Flux 0 or π in the Hubbard model on a chain with triangles, pentagons and five sites per cell

Spin-½ electrons move on an infinite one-dimensional lattice with sites A, B, C, D and E in each cell. Each cell's bonds, with the far end's cell offset in brackets, are of four types:
  α: A–B, E–D(1)
  β: B–C, C–D
  γ: B–D
  δ: C–E, C–A(1)
Coordination numbers are 2 for A and E, 3 for B and D, and 4 for C.

  H = −Σ_bonds t T_ij + Σ_sites U d_i,

with T_ij = Σ_σ (c†_iσ c_jσ + h.c.), n_i = n_i↑ + n_i↓ and d_i = n_i↑ n_i↓. Here t = 1 and U = 6. In a second model t has the opposite sign on B–C, in every cell. Which has the lower ground-state energy per site e, at n = 4/5, 1, 6/5, 8/5 and 9/5 electrons per site?

Bounds are rounded outwards (lower ones down, upper ones up). Gaps come from the printed numbers.

Only the product of signs around a ring matters. The mean diagonal element of the k-th power of the matrix −t_ij sums closed walks of k steps. For k = 2 to 5 it is 2.8, −1.2, 14 and −16 in the first model, and 2.8, 1.2, 14 and 12 in the second, so rings of three sites tell them apart.

Lower bounds come from Anderson's argument. In a symmetry-averaged state equivalent terms have equal means, so one cell of H − μ Σ n_i has the same mean as any cluster operator h with the same total coefficient for each type of term. That mean is at least the lowest level of h over all particle numbers, or the sum of these if several clusters share h. The equivalent sites are A ~ E and B ~ D. In the second model the symmetries may change signs of c, so within a type a hopping on a reversed bond counts with a minus sign. The coefficients are optimized on the sites A0 B0 C0 D0 (I) and B0 C0 D0 E0 (II), and then on C0 E0 A1 B1 C1 D1 E1, there with T_ij and S_i·S_j allowed on further pairs (S_i the spin at i), in 2 s a point. Sites are named by position, so B1 is site B of cell 1. Upper bounds are from matrix-product states of bond dimension up to 56. The gap between the two is given relative to the energy that the upper bound gains over uncorrelated sites, filled at random so as to minimize just the on-site terms.

For the first model at n = 6/5, with sites numbered from 1 as listed, the coefficients on four sites, at μ = 5.21, round to
  h on I = −2 T_12 − 0.75 T_23 − 0.17 T_34 − 0.88 T_24 + 5.71 d_1 + 9.36 d_2 + 1.14 d_4 + 0.6 d_3 − 4.84 n_1 − 8.52 n_2 − 0.84 n_4 − 0.36 n_3.
  h on II = −1.08(T_12 + T_23)/2 − 0.12 T_13 − 2 T_24 + 6.29 d_4 + 1.5(d_1 + d_3)/2 + 5.4 d_2 − 5.58 n_4 − 1.06(n_1 + n_3)/2 − 4.85 n_2.
With 0, 1, 2, … electrons the lowest levels are about 0.00, −9.53, −15.38, −16.56, −17.115, −17.109, −16.74, −15.40, −12.31 on I; 0.00, −7.28, −12.58, −13.40, −13.947, −13.950, −13.66, −12.53, −9.79 on II. The proved minima give e ≥ [−17.1150 − 13.9497 + 5.21 × 6]/5 ≥ 0.039. A separate certificate, not shown, has less rounded coefficients, and its own minima over all particle numbers give 0.040.

For the second, the coefficients on four sites, at μ = 5.19, round to
  h on I = −2 T_12 + 0.65 T_23 − 0.1 T_34 − 0.89 T_24 + 5.65 d_1 + 8.59 d_2 + 1.59 d_4 + 0.17 d_3 − 4.78 n_1 − 7.91 n_2 − 1.16 n_4 − 0.04 n_3.
  h on II = 0.62 T_12 − 0.63 T_23 − 0.11 T_13 − 2 T_24 + 6.35 d_4 + 0.91 d_1 + 0.91 d_3 + 5.83 d_2 − 5.6 n_4 − 0.66 n_1 − 0.65 n_3 − 5.15 n_2.
The levels are about 0.00, −9.00, −14.75, −16.06, −16.317, −16.316, −16.24, −14.79, −11.78 on I; 0.00, −7.44, −12.89, −13.67, −14.418, −14.421, −14.34, −12.99, −10.12 on II. The proved minima give e ≥ [−16.3171 − 14.4214 + 5.19 × 6]/5 ≥ 0.080.

The table's other lower bounds, including all those on 7 sites, come from separate certificates that are not shown. Unless stated otherwise, what follows uses the better lower bound in each row.
n | model | lower bound, 4 sites | lower bound, 7 sites | upper bound | uncorrelated sites | gap
4/5 | first | −1.120 | −0.920 | −0.832 | 0 | 11%
4/5 | second | −1.160 | −0.846 | −0.790 | 0 | 7.1%
1 | first | −0.833 | −0.581 | −0.499 | 0 | 16%
1 | second | −0.833 | −0.556 | −0.490 | 0 | 13%
6/5 | first | 0.040 | 0.304 | 0.353 | 1.200 | 5.8%
6/5 | second | 0.080 | 0.233 | 0.317 | 1.200 | 9.5%
8/5 | first | 2.710 | 2.854 | 2.887 | 3.600 | 4.6%
8/5 | second | 2.568 | 2.712 | 2.726 | 3.600 | 1.6%
9/5 | first | 4.339 | 4.365 | 4.388 | 4.800 | 5.6%
9/5 | second | 4.212 | 4.286 | 4.287 | 4.800 | 0.19%

The second energy minus the first lies, at
  n = 4/5: between −0.846 + 0.832 = −0.014 and −0.790 + 0.920 = 0.13, so these bounds do not decide. The trial energies differ by 0.042.
  n = 1: between −0.556 + 0.499 = −0.057 and −0.490 + 0.581 = 0.091, so these bounds do not decide. The trial energies differ by 0.009.
  n = 6/5: between 0.233 − 0.353 = −0.12 and 0.317 − 0.304 = 0.013, so these bounds do not decide. The trial energies differ by −0.036.
  n = 8/5: between 2.712 − 2.887 = −0.175 and 2.726 − 2.854 = −0.128, so the second model is lower.
  n = 9/5: between 4.286 − 4.388 = −0.102 and 4.287 − 4.365 = −0.078, so the second model is lower.
The 4-site bounds already decide n = 9/5.